Two electrons in a cavity of radius 4, lowest ³Pᵉ state: a lower bound from the local energy, built term by term

Electrons 1 and 2 move around a fixed centre. Their distances from it are a and b, and from each other u, and ∇ acts on the coordinates of both. A hard wall confines them to a ≤ 4 and b ≤ 4. E is the lowest level with orbital angular momentum 1 and even parity. In atomic units
  H = −∇²/2 + V, with V = 1/u.
A large variational calculation gives E ≈ 1.58447 (computed). The task is to prove a lower bound without a basis set.

Use Hylleraas's coordinates s = a + b, t = a − b and u. Let p = ab, and let c = (a² + b² − u²)/(2ab) be the cosine of the angle at the centre. So V = 1/u, and the configurations are |t| ≤ u ≤ s, with a ≤ 4 and b ≤ 4. The Cartesian coordinates x₁, y₁, x₂, y₂ are measured from the centre. The lowest state with angular momentum 0 about the z axis is unique and has no nodes beyond those that its symmetry forces, so it is χ times a function of s, t and u that is even in t, where χ = x₁y₂ − y₁x₂. As ∇²χ = 0, ∇²(χf) = χΔf, where Δf = ∇²f + 2∇χ·∇f/χ. Then
  |∇s|² = 2, |∇t|² = 2, |∇u|² = 2, ∇s·∇t = 0, ∇s·∇u = s(1 − c)/u, ∇t·∇u = t(1 + c)/u, Δs = 4s/p, Δt = −4t/p, Δu = 8/u.

The local energy of φ = χ exp(−S) is
  W = Hφ/φ = V + ΔS/2 − |∇S|²/2.
For any state ψ of this form, integration by parts gives ⟨ψ|H − W|ψ⟩ = ∫|∇ψ − ψ∇φ/φ|²/2 ≥ 0, so E ≥ inf W (Barta's inequality). Here S must be finite inside the region. It may have cusps, but no kink across a surface, which would add a delta function to W. W is concave in the coefficients of S, so optimizing them is a convex problem with one constraint for each configuration, and only a few constraints are active. Adding a multiple of f to S changes W at the rate Δf/2 − ∇S·∇f. It can raise the best bound by at most its coefficient times the sum of these rates, weighted by the active constraints' Lagrange multipliers. Limits are for ε → 0⁺. Where W diverges, the constraint is that its leading coefficient is not negative, and the rates are those of that coefficient. The rates use the printed coefficients. Multipliers and optimized values are only computed. The multipliers add up to 1, apart from those where W diverges, and negligible ones are left out. “Proved” means that W ≥ the bound, with its denominators cleared, was verified rigorously for all configurations by Bernstein subdivision. Proved bounds are rounded down, and the gaps and their percentages come from the bounds and E as printed.

Start with S = αu + β(ln(16 − a²) + ln(16 − b²)), for which
  W = (4α + 1)/u − α² − 5β/(16 − a²) − 2βa²/(16 − a²)² − 5β/(16 − b²) − 2βb²/(16 − b²)² − (−βa/(16 − a²) − βb/(16 − b²))² − (βb/(16 − b²) − βa/(16 − a²))² − αs(1 − c)(−βa/(16 − a²) − βb/(16 − b²))/u − αt(1 + c)(βb/(16 − b²) − βa/(16 − a²))/u.
With β = −1 and α = 0.2, E ≥ 1.1 is proved, which leaves a gap of 0.48 to the computed E.
At the optimum, the active constraints are:
  (1) s = 4.05, t = 0, u = 4.05 (in line on opposite sides of the centre): multiplier 1
  (2) s = 4, t = 4 − ε, u = 4 (electron 2 at the centre, electron 1 at the wall, in line on opposite sides of the centre): ε²W → −2β² − 2β, multiplier 0.31
Constraint (1) lies on s = u, t = 0, where
  W = (4α + 1)/u − 40β/(64 − u²) − 16βu²/(64 − u²)² − (α − 4βu/(64 − u²))².

Each new term comes from a scan of simple ones, with constants sized from the variational wave function. Every candidate in turn is added, with all the coefficients roughly optimized, and one is picked by how much of the gap it closes, with a penalty for a long Δf. The other candidates shown are sampled afterwards, favouring those that gain, but leaving out any that beat it or nearly tie. Pairs of the candidates shown are tried too, though some may be skipped. A pair is kept only if it looks clearly better than those tried that include the term picked and have no tiny coefficient. The search also tries dropping a term that it added earlier, or changing any constant in it. These tries are reported only when they are adopted.

Round 1. About 90 candidates are tried for a term γf, including these:
  f = t⁴/(20 + s)³, Δf = 24t²/(20 + s)³ − 16t⁴/(p(20 + s)³) − 12st⁴/(p(20 + s)⁴) + 24t⁴/(20 + s)⁵.
  f = ln(10 + s + u), Δf = 8/(u(10 + s + u)) + 4s/(p(10 + s + u)) − 4/(10 + s + u)² − 2s(1 − c)/(u(10 + s + u)²).
  f = st²/(s² + t²), Δf = 4s(s⁴ − 16s²t² + 7t⁴)/((s² + t²)²(s² − t²)).
  f = ln(30 + s + u), Δf = 8/(u(30 + s + u)) + 4s/(p(30 + s + u)) − 4/(30 + s + u)² − 2s(1 − c)/(u(30 + s + u)²).
  f = a² + b², Δf = 20.
With all the coefficients optimized again:
  f | rates at (1), (2) | weighted sum | best γ | bound
  t⁴/(20 + s)³ | 0, 0 | 0 | no gain (meaning under about 1% of what is left to gain)
  ln(10 + s + u) | 0.032, 0 | 0.032 | 6.3 | 1.32
  st²/(s² + t²) | 0.49, 0 | 0.49 | no gain
  ln(30 + s + u) | 0.018, 0 | 0.018 | 14 | 1.35
  a² + b² | 5.6, 0 | 5.6 | 0.072 | 1.53
Keep a² + b², so that S = αu + β(ln(16 − a²) + ln(16 − b²)) + γ(a² + b²).
With γ = 0.072, β = −1 and α = −0.1, E ≥ 1.524 is proved, which leaves a gap of 0.060.
At the optimum, the active constraints are:
  (1) s = 5.38, t = 0, u = 3.59 (84° apart as seen from the centre): multiplier 1
  (2) s = 4, t = 4 − ε, u = 4 (electron 2 at the centre, electron 1 at the wall, in line on opposite sides of the centre): ε²W → −2β² − 2β, multiplier 0.19
Constraint (1) lies on t = 0, where
  W = −α²(s² − u²)/s² + (4α + 1)/u + 10γ − 40β/(64 − s²) − 16βs²/(64 − s²)² − (αu/s + γs − 4βs/(64 − s²))².

Round 2. About 90 candidates are tried for a term δf, including these:
  f = t²/(10 + u)², Δf = 4/(10 + u)² − 8t²/(p(10 + u)²) − 8t²(3 + c)/(u(10 + u)³) + 12t²/(10 + u)⁴.
  f = st²/(s² + t²).
  f = s²t², Δf = 4s² + 4t².
  f = (s² + t²)², Δf = 96(s² + t²).
  f = s², Δf = 4 + 8s²/p.
  f = u(s² + t²), Δf = 8(s² + t² + 6u²)/u.
One more from the sample is left out, because its weighted sum of rates is unreliable.
With all the coefficients optimized again:
  f | rates at (1), (2) | weighted sum | best δ | bound
  t²/(10 + u)² | 0.011, 0 | 0.011 | no gain
  st²/(s² + t²) | 0.37, 0 | 0.37 | no gain
  s²t² | 58, 0 | 58 | 0.00043 | 1.550
  (s² + t²)² | 230, 0 | 230 | 0.000055 | 1.539
  s² | −2.1, 0 | −2.1 | no gain
  u(s² + t²) | 13, 0 | 13 | 0.0014 | 1.546
Keep s²t², so that S = αu + β(ln(16 − a²) + ln(16 − b²)) + γ(a² + b²) + δs²t².
With δ = 0.00042, γ = 0.074, β = −1 and α = −0.12, E ≥ 1.549 is proved, which leaves a gap of 0.035.
At the optimum, the active constraints are:
  (1) s = 5.38, t = 0, u = 3.34 (77° apart as seen from the centre): multiplier 0.72
  (2) s = 3.73, t = 2.67, u = 3.73 (in line on opposite sides of the centre): multiplier 0.28
  (3) s = 4, t = 4 − ε, u = 4 (electron 2 at the centre, electron 1 at the wall, in line on opposite sides of the centre): ε²W → −2β² − 2β, multiplier 0.15

Round 3. About 90 candidates are tried for a term ηf, including these:
  f = s²u, Δf = 4s²(3 − c)/u + 4u + 8s²u/p.
  f = su, Δf = 2s(5 − c)/u + 4su/p.
  f = a²/(10 + a) + b²/(10 + b), Δf = 10/(10 + a) − 8a/(10 + a)² + 2a²/(10 + a)³ + 10/(10 + b) − 8b/(10 + b)² + 2b²/(10 + b)³.
  f = su²/(100 + s² + t²).
  f = a²/(1 + a) + b²/(1 + b), Δf = 10/(1 + a) − 8a/(1 + a)² + 2a²/(1 + a)³ + 10/(1 + b) − 8b/(1 + b)² + 2b²/(1 + b)³.
With all the coefficients optimized again:
  f | rates at (1), (2), (3) | weighted sum | best η | bound
  s²u | 11, 96, 0 | 35 | 0.0014 | 1.569
  su | 0.92, 11, 0 | 3.7 | 0.019 | 1.563
  a²/(10 + a) + b²/(10 + b) | −0.0492, 0.117, 0 | −0.0027 | no gain
  su²/(100 + s² + t²) | 0.13, 0.37, 0 | 0.20 | 0.18 | 1.567
  a²/(1 + a) + b²/(1 + b) | −0.32, 1.6, 0 | 0.22 | no gain
Keep s²u, so that S = αu + β(ln(16 − a²) + ln(16 − b²)) + γ(a² + b²) + δs²t² + ηs²u.
With η = 0.00136, δ = 0.0006, γ = 0.064, β = −1 and α = −0.1543, E ≥ 1.5683 is proved, which leaves a gap of 0.016.
At the optimum, the active constraints are:
  (1) s = 4.88, t = 0.97, u = 3.27 (82° apart as seen from the centre): multiplier 0.97
  (2) s = 6.98, t = 0.65, u = 6.98 (in line on opposite sides of the centre): multiplier 0.03

Round 4. About 90 candidates are tried for a term ζf, including these:
  f = u³/s², Δf = 12u(2 + c)/s² + 12u³/s⁴ − 8u³/(s²p).
  f = t²u/(20 + s)³, Δf = 4t²(3 + c)/(u(20 + s)³) + 4u/(20 + s)³ − 8t²u/(p(20 + s)³) + 6st²(c − 1)/(u(20 + s)⁴) − 12st²u/(p(20 + s)⁴) + 24t²u/(20 + s)⁵.
  f = ln(50 + u²), Δf = 20/(50 + u²) − 8u²/(50 + u²)².
  f = a²/(2 + a) + b²/(2 + b), Δf = 10/(2 + a) − 8a/(2 + a)² + 2a²/(2 + a)³ + 10/(2 + b) − 8b/(2 + b)² + 2b²/(2 + b)³.
With all the coefficients optimized again:
  f | rates at (1), (2) | weighted sum | best ζ | bound
  u³/s² | 0.73, −7.9 | 0.47 | no gain
  t²u/(20 + s)³ | 0.000085, −0.0014 | 0.000040 | 11 | 1.5693
  ln(50 + u²) | 0.042, −0.95 | 0.012 | 0.63 | 1.5754
  a²/(2 + a) + b²/(2 + b) | 0.081, −5.4 | −0.083 | −0.014 | 1.5696
Keep ln(50 + u²), so that S = αu + β(ln(16 − a²) + ln(16 − b²)) + γ(a² + b²) + δs²t² + ηs²u + ζ ln(50 + u²).
With ζ = 0.6, η = 0.00096, δ = 0.00055, γ = 0.067, β = −1 and α = −0.2136, E ≥ 1.5753 is proved, which leaves a gap of 0.0092.
At the optimum, the active constraints are:
  (1) s = 5.5, t = 1.06, u = 4.43 (106° apart as seen from the centre): multiplier 0.54
  (2) s = 4.4, t = 0, u = 2.5 (69° apart as seen from the centre): multiplier 0.46
  (3) s = 8 − ε, t = 0, u = 5 (both at the wall, 77° apart as seen from the centre): ε²W → −4β² − 4β, multiplier 0.052

Round 5. About 90 candidates are tried for a term κf, including these:
  f = t²/s, Δf = 4/s + 4t²/s³ − 12t²/(sp).
  f = s, Δf = 4s/p.
  f = a²/(2 + a) + b²/(2 + b).
  f = u²/(5 + s)², Δf = 20/(5 + s)² − 8s(1 − c)/(5 + s)³ − 8su²/(p(5 + s)³) + 12u²/(5 + s)⁴.
  f = ln(20 + a²) + ln(20 + b²), Δf = 10/(20 + a²) − 4a²/(20 + a²)² + 10/(20 + b²) − 4b²/(20 + b²)².
  f = a³ + b³, Δf = 18s.
  f = a⁴ + b⁴, Δf = 28a² + 28b².
With all the coefficients optimized again:
  f | rates at (1), (2), (3) | weighted sum | best κ | bound
  t²/s | −0.11, 0.45, 0 | 0.15 | no gain
  s | −0.82, 0.56, 0 | −0.19 | no gain
  a²/(2 + a) + b²/(2 + b) | −0.64, 0.54, 0 | −0.097 | −0.0023 | 1.5756
  u²/(5 + s)² | −0.044, 0.066, 0 | 0.0066 | 0.13 | 1.5762
  ln(20 + a²) + ln(20 + b²) | −0.15, 0.15, 0 | −0.012 | −0.25 | 1.5764
  a³ + b³ | −14, 21, 0 | 2.1 | 0.0010 | 1.5761
  a⁴ + b⁴ | −46, 82, 0 | 13 | 0.00034 | 1.5786
Keep a⁴ + b⁴, so that S = αu + β(ln(16 − a²) + ln(16 − b²)) + γ(a² + b²) + δs²t² + ηs²u + ζ ln(50 + u²) + κ(a⁴ + b⁴).
With κ = 0.00034, ζ = 0.8, η = 0.0003, δ = 0.00028, γ = 0.0679, β = −0.9999 and α = −0.2217, E ≥ 1.5784 is proved, which leaves a gap of 0.0061.
At the optimum, the active constraints are:
  (1) s = 5.05, t = 1.41, u = 4.37 (117° apart as seen from the centre): multiplier 0.41
  (2) s = 5.75, t = 0, u = 3.49 (75° apart as seen from the centre): multiplier 0.4
  (3) s = 1.9, t = 0, u = 1.9 (in line on opposite sides of the centre): multiplier 0.19
  (4) s = 4, t = 4 − ε, u = 4 (electron 2 at the centre, electron 1 at the wall, in line on opposite sides of the centre): ε²W → −2β² − 2β, multiplier 0.11

Round 6. About 80 candidates are tried for a term νf, including these:
  f = ln(5 + a²) + ln(5 + b²), Δf = 10/(5 + a²) − 4a²/(5 + a²)² + 10/(5 + b²) − 4b²/(5 + b²)².
  f = ln(10 + s² + t²), Δf = 16(25 + 2s² + 2t²)/(10 + s² + t²)².
  f = t²u/s², Δf = 8t²(1 + c)/(s²u) + 4u/s² + 12t²u/s⁴ − 16t²u/(s²p).
  f = t²u², Δf = 4t²(7 + 2c) + 4u² − 8t²u²/p.
With all the coefficients optimized again:
  f | rates at (1), (2), (3), (4) | weighted sum | best ν | bound
  ln(5 + a²) + ln(5 + b²) | −0.12, −0.39, 1.5, 0 | 0.080 | 0.023 | 1.5797
  ln(10 + s² + t²) | −0.18, −0.20, 1.3, 0 | 0.093 | 0.039 | 1.5800
  t²u/s² | −0.41, 0.21, 1.1, 0 | 0.12 | no gain
  t²u² | −54, 24, 7.2, 0 | −11 | −0.000061 | 1.5789
Keep ln(10 + s² + t²), so that S = αu + β(ln(16 − a²) + ln(16 − b²)) + γ(a² + b²) + δs²t² + ηs²u + ζ ln(50 + u²) + κ(a⁴ + b⁴) + ν ln(10 + s² + t²).
With ν = 0.04, κ = 0.0005, ζ = 0.8, η = 0.00034, δ = 0.0002, γ = 0.0632, β = −0.9996 and α = −0.2216, E ≥ 1.5798 is proved, which leaves a gap of 0.0047.

So far, S = −0.2216u − 0.9996(ln(16 − a²) + ln(16 − b²)) + 0.0632(a² + b²) + 0.0002s²t² + 0.00034s²u + 0.8 ln(50 + u²) + 0.0005(a⁴ + b⁴) + 0.04 ln(10 + s² + t²)
gives E ≥ 1.5798. The gap is 0.96% of the first one. Optimized, all the terms give 1.5800, and leaving out one that was added earlier would give:
  without a² + b²: 1.553
  without s²t²: 1.5754
  without s²u: 1.5708
  without ln(50 + u²): 1.5707
  without a⁴ + b⁴: 1.5755

The search went further. Those steps are left out, as each gained little or was not proved, but they did lead to a better bound. The best one proved is E ≥ 1.5803, which leaves a gap of 0.0042, and comes from
  S = −0.222u − 0.999(ln(16 − a²) + ln(16 − b²)) + 0.0611(a² + b²) + 0.000263s²t² + 0.00036s²u + 0.8 ln(50 + u²) + 0.00057(a⁴ + b⁴) + 0.06 ln(10 + s² + t²) − 0.00015t²u².